A lower bound worked in full for methyldiazomethane (CH₃CHNN), (4e, 4o)

The model geometry is Cs, with these bond lengths in Å: N1–N2 1.14; C1–N2 1.29; C1–C2 1.50; C1–H1 1.08; C2–H2, C2–H4 1.10; C2–H3 1.10. Angles: N1–N2–C1 180°, N2–C1–C2 121°, H1–C1–C2 123°, H3–C2–C1 111°, H2–C2–C1 112°. Dihedrals: H2–C2–C1–N2 120°, N2–C1–C2–H3 0°, H1–C1–C2–H3 180°. H is the Coulomb Hamiltonian of 4 electrons in the 4 natural orbitals of a ¹A′ CASSCF/cc-pVDZ solution, with 13 inner orbitals (11 a′, 2 a″) kept full.

Orbitals (Cs labels; main atomic weights):
1 (a″): mixed; N1 2p 68%, N2 2p 16%
2 (a′): π(N1–N2); N2 2p 55%, N1 2p 43%
3 (a′): π*(N1–N2); N1 2p 56%, N2 2p 40%
4 (a″): π*(N1–N2, C1–N2); N2 2p 38%, N1 2p 31%

With E_pq = Σ_σ a†_pσ a_qσ, and leaving out the constant energy of the nuclei and inner orbitals, H = Σ h_pq E_pq + ½ Σ (pq|rs)(E_pq E_rs − δ_qr E_ps). The integrals below, rounded to whole millihartrees (mEh), define this finite model, whose lower bounds say nothing about the continuum. Those not related to them by permutation symmetry are zero.
h₁₁ = −1922, h₂₂ = −2085, h₃₃ = −1728, h₄₄ = −1461, h₁₄ = 209, h₂₃ = −95
(11|11) = 526, (22|22) = 563, (33|33) = 622, (44|44) = 513, (11|22) = 476, (11|33) = 509, (11|44) = 492, (22|33) = 571, (22|44) = 479, (33|44) = 511
(12|12) = 18, (13|13) = 16, (14|14) = 153, (23|23) = 176, (24|24) = 13, (34|34) = 19
(11|14) = −114, (11|23) = 65, (12|13) = 10, (12|24) = −1, (12|34) = −16, (13|24) = −13, (13|34) = −8, (14|22) = −41, (14|23) = −124, (14|33) = −84, (14|44) = −53, (22|23) = −14, (23|33) = 32, (23|44) = 5

Enclose its lowest singlet energy E by a trial state and a certificate short enough to check.

Energy bounds are rounded outwards (lower ones down, upper ones up), and floors on eigenvalues and the certificate's constant are rounded down. Gaps come from the printed energies.

The determinant Φ with occupations |2200⟩ has E₀ = 2h₁₁ + 2h₂₂ + (11|11) + (22|22) + 4(11|22) − 2(12|12) = −5057. These orthogonal functions have its spin:
E₃₂E₄₁Φ, with squared norm 4 and coupling to Φ −2(13|24) + 4(14|23) = −470
E₃₂²Φ/2, with coupling to Φ (23|23) = 176, lies −2h₂₂ + 2h₃₃ − (22|22) + (33|33) − 4(11|22) + 4(11|33) + 2(12|12) − 2(13|13) = 909 above it
E₄₁²Φ/2, with coupling to Φ (14|14) = 153
E₃₁²E₄₂²Φ/4, with coupling to Φ 0
On Φ and these, H − E₀ has the lower triangle [0; −470, 4780; 176, −464, 909; 153, −464, 0, 931; 0, −470, 153, 176, 1820]. The coefficients 1, 0.07, −0.15, −0.13, 0.04 give E ≤ −5057 − 83.9692/1.0606 ≤ −5136.17. Full CI, which is numerically exact, gives E ≤ −5138.449, so the correlation energy E₀ − E is 81.449 mEh.

On 4 electrons, H is a sum over pairs of K = (h + h′)/3 + v, where h and h′ act on the pair's two electrons and v is their repulsion. A singlet has on average 3 singlet and 3 triplet pairs. Each costs at least K's lowest eigenvalue for its spin (the D condition). The normalized pair 11 has 2×(−1922)/3 + 526 = −755.3, and 12 has (−1922 − 2085)/3 + 476 ± 18. Here are K's blocks, as rounded lower triangles, each with a floor on its eigenvalues that was proved by exact elimination.
Singlet 11, 14, 22, 23, 33, 44: [−755.3; −62.7, −482.7; 18.0, −1.4, −827.0; 14.1, −29.0, −64.6, −524.0; 16.0, −11.3, 176.0, 0.5, −530.0; 153.0, 23.6, 13.0, 0, 19.0, −461.0] ≥ −918.7
Singlet 12, 13, 24, 34: [−841.7; 43.3, −691.7; 27.7, −140.0, −690.0; −137.0, −22.3, −26.7, −533.0] ≥ −910.5
Triplet 12, 13, 24, 34: [−877.7; 23.3, −723.7; −29.7, 108.0, −716.0; 111.0, 6.3, −26.7, −571.0] ≥ −922.5
Triplet 14, 23: [−788.7; −3.0, −876.0] ≥ −876.2
So E ≥ −3×918.7 − 3×922.5 = −5523.6, a gap of 473% of the correlation energy.

Holes give the Q condition. The full shell has the Fock elements F₁₁ = −1922 + 526 + 2×476 − 18 + 2×509 − 16 + 2×492 − 153 = 1371, F₂₂ = −2085 + 563 + 2×476 − 18 + 2×571 − 176 + 2×479 − 13 = 1323, F₃₃ = −1728 + 622 + 2×509 − 16 + 2×571 − 176 + 2×511 − 19 = 1865, F₄₄ = −1461 + 513 + 2×492 − 153 + 2×479 − 13 + 2×511 − 19 = 1831, F₁₄ = −199 and F₂₃ = 53, and the energy tr(h + F) = −806. Its 4 holes have −F for h and the same repulsion, and form 3 singlet and 3 triplet pairs.
Singlet 11, 14, 22, 23, 33, 44: [−388.0; −67.4, −422.3; 18.0, −1.4, −319.0; 14.1, −29.0, −44.8, −315.7; 16.0, −11.3, 176.0, 20.3, −621.3; 153.0, 18.9, 13.0, 0, 19.0, −707.7] ≥ −775.9
Singlet 12, 13, 24, 34: [−404.0; 57.3, −553.7; 24.3, −140.0, −559.3; −137.0, −25.7, −12.7, −702.0] ≥ −755.8
Triplet 12, 13, 24, 34: [−440.0; 37.3, −585.7; −26.3, 108.0, −585.3; 111.0, 9.7, −12.7, −740.0] ≥ −776.7
Triplet 14, 23: [−728.3; −3.0, −667.7] ≥ −728.5
So E ≥ −806 − 3×775.9 − 3×776.7 = −5463.8, a gap of 399%.

Subtracting squares first does better. Let γ_pq = ⟨E_pq⟩ and Γ_pq,rs = Σ_στ ⟨a†_pσ a†_qτ a_sτ a_rσ⟩ = Γ_qp,sr = Γ_rs,pq in a real state, so that ⟨H⟩ = Σ h_pq γ_pq + ½ Σ (pr|qs) Γ_pq,rs. ‖B‖² is ⟨B†B⟩ summed over any spin components, and P†_pq = a†_p↑a†_q↓ + a†_q↑a†_p↓ (one term if p = q).
s₁ = ‖E₂₃ − 0.94E₁₄ + 0.33E₃₂ − 0.29E₄₁‖² = 0.0841γ₁₁ + 0.1089γ₂₂ + γ₃₃ + 0.8836γ₄₄ + 0.9677Γ₁₄,₄₁ + 1.1089Γ₂₃,₃₂ + 0.5452Γ₁₁,₄₄ − 1.2004Γ₁₂,₄₃ − 2.0714Γ₁₃,₄₂ + 0.66Γ₂₂,₃₃
s₂ = ‖P†₂₂ − 0.55P†₂₃ + 0.15P†₃₃‖² = 1.6275 − 1.3025γ₂₂ − 0.325γ₃₃ + 1.265γ₂₃ + 0.5Γ₂₂,₂₂ + 0.3025Γ₂₃,₂₃ + 0.3025Γ₂₃,₃₂ + 0.01125Γ₃₃,₃₃ − 1.1Γ₂₂,₂₃ + 0.15Γ₂₂,₃₃ − 0.165Γ₂₃,₃₃
s₃ = ‖E₂₁ − 0.91E₃₄ − 0.72E₂₄ + 0.46E₁₃‖² = γ₁₁ + 0.2116γ₃₃ + 1.3465γ₄₄ − 1.44γ₁₄ + Γ₁₂,₂₁ + 0.2116Γ₁₃,₃₁ + 0.5184Γ₂₄,₄₂ + 0.8281Γ₃₄,₄₃ + 0.92Γ₁₁,₂₃ − 1.44Γ₁₂,₂₄ − 1.82Γ₁₃,₂₄ − 0.6624Γ₁₄,₃₂ − 0.8372Γ₁₄,₃₃ + 1.3104Γ₂₄,₄₃
s₄ = ‖P†₁₁ − 0.29P†₁₄ + 0.13P†₄₄ + 0.08P†₂₂‖² = 1.1915 − 1.0841γ₁₁ − 0.0064γ₂₂ − 0.101γ₄₄ + 0.6554γ₁₄ + 0.5Γ₁₁,₁₁ + 0.0841Γ₁₄,₁₄ + 0.0841Γ₁₄,₄₁ + 0.0032Γ₂₂,₂₂ + 0.00845Γ₄₄,₄₄ − 0.58Γ₁₁,₁₄ + 0.08Γ₁₁,₂₂ + 0.13Γ₁₁,₄₄ − 0.0464Γ₁₄,₂₂ − 0.0754Γ₁₄,₄₄ + 0.0104Γ₂₂,₄₄
s₅ = ‖P†₁₂ + 0.68P†₂₄ + 0.42P†₁₃ − 0.16P†₃₄‖² = 3.3288 − 1.1764γ₁₁ − 1.4624γ₂₂ − 0.202γ₃₃ − 0.488γ₄₄ − 1.2256γ₁₄ − 0.6224γ₂₃ + Γ₁₂,₁₂ + Γ₁₂,₂₁ + 0.1764Γ₁₃,₁₃ + 0.1764Γ₁₃,₃₁ + 0.4624Γ₂₄,₂₄ + 0.4624Γ₂₄,₄₂ + 0.0256Γ₃₄,₃₄ + 0.0256Γ₃₄,₄₃ + 0.84Γ₁₂,₁₃ + 1.36Γ₁₂,₂₄ + 0.84Γ₁₂,₃₁ − 0.32Γ₁₂,₃₄ + 1.36Γ₁₂,₄₂ − 0.32Γ₁₂,₄₃ + 0.5712Γ₁₃,₂₄ − 0.1344Γ₁₃,₃₄ + 0.5712Γ₁₃,₄₂ − 0.1344Γ₁₃,₄₃ − 0.2176Γ₂₄,₃₄ − 0.2176Γ₂₄,₄₃
s₆ = ‖E₁₃ − 0.92E₂₄ − 0.79E₂₁ + 0.37E₃₄‖² = 0.6241γ₁₁ + γ₃₃ + 0.9833γ₄₄ + 1.4536γ₁₄ + 0.6241Γ₁₂,₂₁ + Γ₁₃,₃₁ + 0.8464Γ₂₄,₄₂ + 0.1369Γ₃₄,₄₃ − 1.58Γ₁₁,₂₃ + 1.4536Γ₁₂,₂₄ − 0.5846Γ₁₃,₂₄ − 1.84Γ₁₄,₃₂ + 0.74Γ₁₄,₃₃ − 0.6808Γ₂₄,₄₃
s₇ = ‖E₁₄ + 0.93E₂₃ − 0.02E₄₁ + 0.01E₃₂‖² = 0.0004γ₁₁ + 0.0001γ₂₂ + 0.8649γ₃₃ + γ₄₄ + 1.0004Γ₁₄,₄₁ + 0.865Γ₂₃,₃₂ − 0.04Γ₁₁,₄₄ − 0.0172Γ₁₂,₄₃ + 1.8596Γ₁₃,₄₂ + 0.0186Γ₂₂,₃₃
s₈ = ‖E₁₃ + 0.91E₂₄ + 0.23E₂₁ + 0.04E₃₄‖² = 0.0529γ₁₁ + γ₃₃ + 0.8297γ₄₄ + 0.4186γ₁₄ + 0.0529Γ₁₂,₂₁ + Γ₁₃,₃₁ + 0.8281Γ₂₄,₄₂ + 0.0016Γ₃₄,₄₃ + 0.46Γ₁₁,₂₃ + 0.4186Γ₁₂,₂₄ + 0.0184Γ₁₃,₂₄ + 1.82Γ₁₄,₃₂ + 0.08Γ₁₄,₃₃ + 0.0728Γ₂₄,₄₃
s₉ = ‖P†₂₃ + 0.53P†₂₂ + 0.19P†₃₃‖² = 2.317 − 1.2809γ₂₂ − 1.0361γ₃₃ − 1.44γ₂₃ + 0.14045Γ₂₂,₂₂ + Γ₂₃,₂₃ + Γ₂₃,₃₂ + 0.01805Γ₃₃,₃₃ + 1.06Γ₂₂,₂₃ + 0.1007Γ₂₂,₃₃ + 0.38Γ₂₃,₃₃

In ⟨H⟩ − 182.4s₁ − 123.7s₂ − 47s₃ − 174s₄ − 23s₅ − 15s₆ − 25.6s₇ − 6s₈ − 4s₉, these coefficients change:
constant: −1.6275×123.7 − 1.1915×174 − 3.3288×23 − 2.317×4 ≥ −494.48
γ₁₁: −1922 − 0.0841×182.4 − 47 + 1.0841×174 + 1.1764×23 − 0.6241×15 − 0.0004×25.6 − 0.0529×6 ≈ −1778.34
γ₂₂: −2085 − 0.1089×182.4 + 1.3025×123.7 + 0.0064×174 + 1.4624×23 − 0.0001×25.6 + 1.2809×4 ≈ −1903.87
γ₃₃: −1728 − 182.4 + 0.325×123.7 − 0.2116×47 + 0.202×23 − 15 − 0.8649×25.6 − 6 + 1.0361×4 ≈ −1914.49
γ₄₄: −1461 − 0.8836×182.4 − 1.3465×47 + 0.101×174 + 0.488×23 − 0.9833×15 − 25.6 − 0.8297×6 ≈ −1701.98
γ₁₄: 418 + 1.44×47 − 0.6554×174 + 1.2256×23 − 1.4536×15 − 0.4186×6 ≈ 375.51
γ₂₃: −190 − 1.265×123.7 + 0.6224×23 + 1.44×4 ≈ −326.41
Γ₁₁,₁₁: 263 − 0.5×174 = 176
Γ₁₂,₁₂: 476 − 23 = 453
Γ₁₂,₂₁: 18 − 47 − 23 − 0.6241×15 − 0.0529×6 ≈ −61.68
Γ₁₃,₁₃: 509 − 0.1764×23 ≈ 504.94
Γ₁₃,₃₁: 16 − 0.2116×47 − 0.1764×23 − 15 − 6 ≈ −19
Γ₁₄,₁₄: 492 − 0.0841×174 ≈ 477.37
Γ₁₄,₄₁: 153 − 0.9677×182.4 − 0.0841×174 − 1.0004×25.6 ≈ −63.75
Γ₂₂,₂₂: 281.5 − 0.5×123.7 − 0.0032×174 − 0.14045×4 ≈ 218.53
Γ₂₃,₂₃: 571 − 0.3025×123.7 − 4 ≈ 529.58
Γ₂₃,₃₂: 176 − 1.1089×182.4 − 0.3025×123.7 − 0.865×25.6 − 4 ≈ −89.83
Γ₂₄,₂₄: 479 − 0.4624×23 ≈ 468.36
Γ₂₄,₄₂: 13 − 0.5184×47 − 0.4624×23 − 0.8464×15 − 0.8281×6 ≈ −39.66
Γ₃₃,₃₃: 311 − 0.01125×123.7 − 0.01805×4 ≈ 309.54
Γ₃₄,₃₄: 511 − 0.0256×23 ≈ 510.41
Γ₃₄,₄₃: 19 − 0.8281×47 − 0.0256×23 − 0.1369×15 − 0.0016×6 ≈ −22.57
Γ₄₄,₄₄: 256.5 − 0.00845×174 ≈ 255.03
Γ₁₁,₁₄: −228 + 0.58×174 = −127.08
Γ₁₁,₂₂: 18 − 0.08×174 = 4.08
Γ₁₁,₂₃: 20 − 0.92×47 + 1.58×15 − 0.46×6 = −2.3
Γ₁₁,₄₄: 153 − 0.5452×182.4 − 0.13×174 + 0.04×25.6 ≈ 31.96
Γ₁₂,₁₃: 130 − 0.84×23 = 110.68
Γ₁₂,₂₄: −2 + 1.44×47 − 1.36×23 − 1.4536×15 − 0.4186×6 ≈ 10.08
Γ₁₂,₃₁: 20 − 0.84×23 = 0.68
Γ₁₂,₃₄: −26 + 0.32×23 = −18.64
Γ₁₂,₄₂: −82 − 1.36×23 = −113.28
Γ₁₂,₄₃: −248 + 1.2004×182.4 + 0.32×23 + 0.0172×25.6 ≈ −21.25
Γ₁₃,₂₄: −32 + 1.82×47 − 0.5712×23 + 0.5846×15 − 0.0184×6 ≈ 49.06
Γ₁₃,₃₄: −16 + 0.1344×23 ≈ −12.91
Γ₁₃,₄₂: −248 + 2.0714×182.4 − 0.5712×23 − 1.8596×25.6 = 69.08
Γ₁₃,₄₃: −168 + 0.1344×23 ≈ −164.91
Γ₁₄,₂₂: −2 + 0.0464×174 ≈ 6.07
Γ₁₄,₃₂: −26 + 0.6624×47 + 1.84×15 − 1.82×6 ≈ 21.81
Γ₁₄,₃₃: −16 + 0.8372×47 − 0.74×15 − 0.08×6 ≈ 11.77
Γ₁₄,₄₄: −106 + 0.0754×174 ≈ −92.88
Γ₂₂,₂₃: −28 + 1.1×123.7 − 1.06×4 = 103.83
Γ₂₂,₃₃: 176 − 0.66×182.4 − 0.15×123.7 − 0.0186×25.6 − 0.1007×4 ≈ 36.18
Γ₂₂,₄₄: 13 − 0.0104×174 ≈ 11.19
Γ₂₃,₃₃: 64 + 0.165×123.7 − 0.38×4 ≈ 82.89
Γ₂₄,₃₄: 10 + 0.2176×23 ≈ 15
Γ₂₄,₄₃: −1.3104×47 + 0.2176×23 + 0.6808×15 − 0.0728×6 ≈ −46.81
Sharing each, unrounded, among its equal moments gives new integrals, and a new K.
Singlet 11, 14, 22, 23, 33, 44: [−833.56; −1.35, −746.49; 4.08, 4.29, −832.19; −1.63, −5.09, −3.52, −833.04; 16.00, 8.32, 36.18, −18.32, −657.26; 31.96, 22.83, 11.19, 0, 19.00, −624.60] ≥ −839.68
Singlet 12, 13, 24, 34: [−836.08; 1.28, −745.00; 10.99, 59.07, −773.25; −19.94, −26.32, −70.30, −717.65] ≥ −839.68
Triplet 12, 13, 24, 34: [−712.73; 0.60, −707.00; −0.90, −10.01, −693.92; 1.30, 13.41, −23.49, −672.51] ≥ −712.81
Triplet 14, 23: [−618.99; −26.91, −653.38] ≥ −668.12
So E ≥ −494.48 − 3×839.68 − 3×712.81 = −5151.95, a gap of 17%, and with the short trial state −5151.95 ≤ E ≤ −5136.17.

What each square buys, with the weights optimized afresh each time:
square | E ≥ with those up to it | E ≥ with all but it
s₁ | −5367 | −5409
s₂ | −5326.1 | −5252.8
s₃ | −5252.8 | −5219.3
s₄ | −5217.5 | −5226.9
s₅ | −5180.3 | −5185.7
s₆ | −5155.3 | −5167.5
s₇ | −5153.1 | −5153.9
s₈ | −5152.4 | −5153.0
s₉ | −5151.6 | −5152.4

A semidefinite program over all squares of aa, a†a† and a†a (DQG) certifies −5141.56 (a gap of 3.8%, in 0.04 s). Adding T1 and T2′, the sums of two squares of cubic operators whose three-electron terms cancel, gives −5139.068 (a gap of 0.76%, in 0.1 s).